Casimir inequalities for a spin-½ Heisenberg strip with two sites and two triangles per cell

Each cell n ∈ ℤ has spins aₙ and bₙ of length ½ (ħ = 1), and

H = Σₙ [aₙ·bₙ + bₙ·aₙ₊₁ + aₙ·aₙ₊₁ + aₙ·aₙ₊₂].

Bound the ground-state energy per cell, e, in exact rationals by adding angular momenta.

Bounds and percentage ranges are rounded outwards (lower ends down, upper ends up), but a fraction's decimal after ≈ is rounded to the nearest. The gap and percentages come from the printed bounds.

Averaged over n, let x = ⟨aₙ·bₙ + bₙ·aₙ₊₁⟩/2, y = ⟨aₙ·aₙ₊₁⟩ and z = ⟨aₙ·aₙ₊₂⟩, so that e = 2x + y + z. A block here is two groups of spins, with one coupling inside each and one between them. The pairs in a group of total length A add up to [A(A + 1) − Σs(s + 1)]/2, and groups of lengths A ≥ B have a scalar product in [−B(A + 1), AB]. A block's lowest level, averaged over its images under the lattice's symmetries, is a linear inequality on the means, and a linear program combines these.

Single bonds give x ≥ −3/4, y ≥ −3/4 and z ≥ −3/4, so e ≥ −3/2 − 3/4 − 3/4 = −3.

Blocks of three spins:
- (a₁ + b₁ + a₂)² ≥ 3/4 (spin ½ or more) puts its three pairs' sum at or above (3/4 − 3×3/4)/2, so 2x + y ≥ −3/4 (the last optimum had −9/4).
- a₃·(a₁ + a₅) ≥ −½×(1 + 1), so z ≥ −1/2 (was −3/4).
Then e = (2x + y) + z ≥ −3/4 − 1/2 = −5/4 = −1.25. An optimal point is x = −5/16, y = −1/8, z = −1/2.

Blocks of up to four spins:
- a₃·(a₁ + b₂ + a₅) ≥ −½×(3/2 + 1), so x + 2z ≥ −5/4 (was −21/16).
- (a₁ + a₂ + a₃)² ≥ 3/4 (spin ½ or more) puts its three pairs' sum at or above (3/4 − 3×3/4)/2, so 2y + z ≥ −3/4.
Then e = (7/9)(2x + y) + (4/9)(x + 2z) + (1/9)(2y + z) ≥ −7/12 − 5/9 − 1/12 = −11/9 ≈ −1.2222. An optimal point is x = −11/36, y = −5/36, z = −17/36.

Blocks of five spins:
- With a₂ + a₃ of length 0 or 1, 2 (a₂ + a₃)·(a₁ + b₂ + a₄) + 5 a₂·a₃ is at least 0 − 15/4 = −15/4 or −5 + 5/4 = −15/4, so 4x + 9y + 4z ≥ −15/4 (was −157/36).
- a₃·(a₁ + b₂ + b₃ + a₅) ≥ −½×(2 + 1), so x + z ≥ −3/4 (was −7/9).
Then e = (1/2)(2x + y) + (1/18)(4x + 9y + 4z) + (7/9)(x + z) ≥ −3/8 − 5/24 − 7/12 = −7/6 ≈ −1.1667. An optimal point is x = −1/3, y = −1/12, z = −5/12. Such blocks of six gain nothing in x, y and z alone.

Bring in the uncoupled p = ⟨bₙ·bₙ₊₁⟩, q = ⟨aₙ·bₙ₊₁ + bₙ·aₙ₊₂⟩/2, r = ⟨aₙ·bₙ₊₂ + bₙ·aₙ₊₃⟩/2 and t = ⟨aₙ·aₙ₊₄⟩, which must cancel in the end:
- (a₁ + b₁ + a₂ + b₂ + a₃)² ≥ 3/4 (spin ½ or more) puts its ten pairs' sum at or above (3/4 − 5×3/4)/2, so 4x + 2y + z + p + 2q ≥ −3/2.
- With a₁ + b₂ + b₃ + a₅ of length 0, 1 or 2, 4 a₃·(a₁ + b₂ + b₃ + a₅) + a₁·b₂ + a₁·b₃ + a₁·a₅ + b₂·b₃ + b₂·a₅ + b₃·a₅ is at least 0 − 3/2 = −3/2, −4 − 1/2 = −9/2 or −6 + 3/2 = −9/2, so 8x + 8z + p + 2q + 2r + t ≥ −9/2.
- With a₁ + b₁ of length 0 or 1, −2 b₂·(a₁ + b₁) + a₁·b₁ is at least 0 − 3/4 = −3/4 or −1 + 1/4 = −3/4, so x − 2p − 2q ≥ −3/4.
- With a₁ + a₂ of length 0 or 1, −2 b₃·(a₁ + a₂) + a₁·a₂ is at least 0 − 3/4 = −3/4 or −1 + 1/4 = −3/4, so y − 2q − 2r ≥ −3/4.
- a₁·a₅ ≤ ½×½, so t ≤ 1/4.
Then e = (7/22)(2x + y) + (1/22)(4x + 9y + 4z) + (1/11)(4x + 2y + z + p + 2q) + (1/11)(8x + 8z + p + 2q + 2r + t) + (1/11)(x − 2p − 2q) + (1/11)(y − 2q − 2r) − (1/11)t ≥ −21/88 − 15/88 − 3/22 − 9/22 − 3/44 − 3/44 − 1/44 = −49/44 ≈ −1.1136. An optimal point is x = −7/22, y = −5/44, z = −4/11, p = 3/44, q = 13/88, r = 15/88, t = 1/4.

All two-group blocks of up to six among nine consecutive spins (ordered a₁, b₁, a₂, …), with 12 unknowns, give e ≥ −1.0785 from 8 inequalities, a separate certificate that is not printed. The uncoupled p, q, r and t were picked with hindsight, by trying subsets of the means in this program's certificate.

From above, take products of blocks in which two groups at full length are coupled to their least total spin. The projection theorem gives the moments, and a bond between blocks has their product. Periods of 1, 2, 3 and 4 cells were searched.
- Single spins, repeated every four cells: point a₁, a₂, b₂, b₃, b₄ up and b₁, a₃, a₄ down. Then x = (−6×1/4 + 2×1/4)/8 = −1/8, y = (2×1/4 − 2×1/4)/4 = 0 and z = −1/4, so e ≤ −1/2 = −0.5.
- Pairs, repeated every cell: couple a₁ with b₁ to a singlet, so that ⟨a₁·b₁⟩ = −3/4. Then x = (−3/4 + 0)/2 = −3/8, y = 0 and z = 0, so e ≤ −3/4 = −0.75.
- Up to four spins: nothing lower was found.

Numerically, locally translation-invariant density matrices on 10 spins certify e ≥ −0.958 (0.7 s for the best cluster tried), and a matrix-product state of bond dimension 32 certifies e ≤ −0.912 (1 s). The gap between the rational bounds −1.0785 (from all two-group blocks) and −3/4 is 0.329, about 36% of |e| ≈ 0.912. By the numerical bounds, the rational lower bound's own error is 36 to 51% of that gap.

The matrix-product state has x = −0.3005, y = −0.0240, z = −0.2875, p = −0.0048, q = 0.1463, r = 0.1253 and t = 0.1211 (uncertified). Its excess over −49/44 is the sum of each inequality's slack times its multiplier:

inequality | slack | multiplier | product
2x + y ≥ −3/4 | 0.1250 | 7/22 | 0.0398
4x + 9y + 4z ≥ −15/4 | 1.1820 | 1/22 | 0.0537
4x + 2y + z + p + 2q ≥ −3/2 | 0.2503 | 1/11 | 0.0228
8x + 8z + p + 2q + 2r + t ≥ −9/2 | 0.4555 | 1/11 | 0.0414
x − 2p − 2q ≥ −3/4 | 0.1665 | 1/11 | 0.0151
y − 2q − 2r ≥ −3/4 | 0.1828 | 1/11 | 0.0166
t ≤ 1/4 | 0.1289 | 1/11 | 0.0117

These products, from the rounded means, add up to 0.2011.

With coupling J on the z bonds, e = 2x + y + Jz. Leaving out the uncoupled pairs, the inequalities above give:

J | optimal x, y, z | e ≥
0 to 2 | −1/3, −1/12, −5/12 | −3/4 − (5/12)J
2 to 4 | −1/4, −1/12, −1/2 | −7/12 − (1/2)J